Inner projections for two particles in a two-dimensional trap, with dipolar repulsion

Two particles in ℝ² have H = ½(p₁² + p₂² + r₁² + r₂²) + V in oscillator units, with V = 50/r³ at distance r. E is the lowest level with relative angular momentum 4 (as for bosons) and an unexcited centre of mass.

Bounds are rounded outwards (lower ones down, upper ones up). Gaps come from the printed numbers.

Write the state as f(r) times the free r⁴ exp(−r²/4). On f, H = 6 + K + V, and means ⟨…⟩ have the weight r⁹ exp(−r²/2). Here Krᵏ = k rᵏ − k(k + 8) rᵏ⁻², so Kr = −9/r + r and Kr² = −20 + 2r². Its levels are 0, 2, 4, … ⟨Krᵏ⟩ = 0 and ⟨r⟩ = μ = (315/128)√(π/2) ≈ 3.084328 give ⟨r⁻¹⟩ = (1/9)μ, ⟨r²⟩ = 10, ⟨r³⟩ = 11μ, ⟨r⁴⟩ = 120, ⟨r⁵⟩ = 143μ, ⟨r⁶⟩ = 1680 and ⟨r⁷⟩ = 2145μ.

Schwarz's inequality gives V ≥ |g⟩⟨g|/⟨g²/V⟩ for any g. Choosing g = (K − ε)f makes this weaker repulsion solvable: it lifts as many of K's levels above ε as the quadratic form G = ⟨fg⟩ + ⟨g²/V⟩ has negative directions. Try f = 1, with Kf = 0 and 1/V = r³/50:
⟨r³f²⟩ = ⟨r³⟩ = 11μ.
So G ≈ 0.67855ε² − ε, negative from 0 to 1.474. Hence E − 6 ≥ 1.473.

At ε = 1.605, one level must be lifted:
f = 1 − 0.33r − 0.36r²
g = 2.97/r + 5.595 + 0.19965r − 0.1422r²
⟨fg⟩ ≈ ⟨2.97/r + 4.6149 − 2.7159r − 2.222285r² − 0.024948r³ + 0.051192r⁴⟩ ≈ −19.6702
⟨g²/V⟩ ≈ ⟨0.176418r + 0.664686r² + 0.6497989r³ + 0.02778831r⁴ − 0.03102716r⁵ − 0.001135609r⁶ + 0.0004044168r⁷⟩ ≈ 19.6547.
G ≈ −0.0155 < 0, so E − 6 ≥ 1.605. Bazley's projection on 1, 2, 4, 8 and 16 of K's eigenfunctions gives 1.473, 1.6054, 1.60655, 1.606768 and 1.60680732.

Building f from the first n of 1, r, r², …, with Rayleigh–Ritz in the same, encloses E − 6. Gaps are relative to V's shift of this level, about 1.61.
n | lower | upper | gap | time
2 | 1.581 | 1.633 | 3.2% | 7 ms
3 | 1.6059 | 1.6073 | 0.087% | 10 ms
4 | 1.606749 | 1.606824 | 0.0047% | 10 ms
6 | 1.6068074 | 1.6068094 | 0.00012% | 20 ms
8 | 1.60680794 | 1.60680835 | 2.5×10⁻⁵% | 30 ms
12 | 1.60680822242 | 1.60680822316 | 4.6×10⁻⁸% | 60 ms
So 7.60680822242 ≤ E ≤ 7.60680822316.